Gap of a frustration-free condensate with 4 modes

N bosons with annihilators a, b, c, d have the Hamiltonian H/N, where H = 2B₁†B₁ + 2B₂†B₂ + 2B₃†B₃ + 2B₄†B₄ + B₅†B₅ + B₆†B₆ and
B₁ = 2a² − ad
B₂ = 2ac − cd
B₃ = 4b² − d²
B₄ = 2bc − c²
B₅ = 2bd − d²
B₆ = cd − d²
Bound the least nonzero level Δ as N → ∞.

All bounds are rounded outwards (lower ones down, upper ones up). The percentage width comes from the printed bounds.

H is a sum of positive terms hᵢⱼ, one for each pair of particles. On monomials in the creation operators it acts by differentiation, and is an integer matrix. Two particles: H = [[16,−4], [−8,2]] on a²,ad; H = [[8,0,0,−4,0], [0,64,0,0,−16], [0,0,4,0,−4], [−4,0,0,3,−2], [0,−16,−2,−1,8]] on ac,b²,bd,cd,d²; H = [[8,−8], [−4,4]] on bc,c²; and H = 0 on any other pair. So a pair term has norm at most 68.26.

Upper bounds. A condensate φ on which every B vanishes has zero energy. Move one boson to an eigenvector of the weighted sum of ∇B∇Bᵀ/|φ|². That state is an eigenstate of H/N up to an error of order 1/√N, so each nonzero eigenvalue x is at least Δ. For example, by amplitudes a:b:c:d,
1:1:2:2 has [[20,0,0,−10], [0,88,−8,−36], [0,−8,6,−2], [−10,−36,−2,25]]/5, x(25x³ − 695x² + 3794x − 4640) = 0, so Δ ≤ 1.747.

Lower bounds. H² sums products of pair terms that coincide (≥ 0), share one particle (T) or are disjoint (R ≥ 0). If T + tR ≥ κH for n particles and some fixed t, averaging over the n-subsets of N particles gives T + tR(n − 3)/(N − 3) ≥ κH(N − 2)/(n − 2). For large N the left side is at most H², so Δ ≥ κ/(n − 2).

Lower bounds on Δ as n grows. Knabe's version uses only the n-particle gap ε and the pair term's norm, and the other columns are κ/(n − 2):
n | largest matrix | gap ε of H ≥ | Knabe (ε − 68.26)/(n − 2) | t = 0 | t = 1 | t = 100 | seconds
3 | 20 | 0.8993 | none | fails (≈ −29) | fails (≈ −29) | fails (≈ −29) | 0.02
4 | 35 | 2.572 | none | fails (≈ −19) | fails (≈ −16) | fails (≈ −0.38) | 0.03
5 | 56 | 4.563 | none | fails (≈ −14) | fails (≈ −10) | 1.33 | 0.03
7 | 120 | 8.514 | none | fails (≈ −9.1) | fails (≈ −4.4) | 1.57 | 0.06
10 | 286 | 14.03 | none | fails (≈ −5.7) | fails (≈ −0.69) | 1.655 | 0.3

So 1.655 ≤ Δ ≤ 1.747, a width of 5.3% of the upper bound. A worst state (uncertified) at n = 10, t = 100 has mean composition 11:9:42:38%, against 10:10:40:40% for the best condensate above.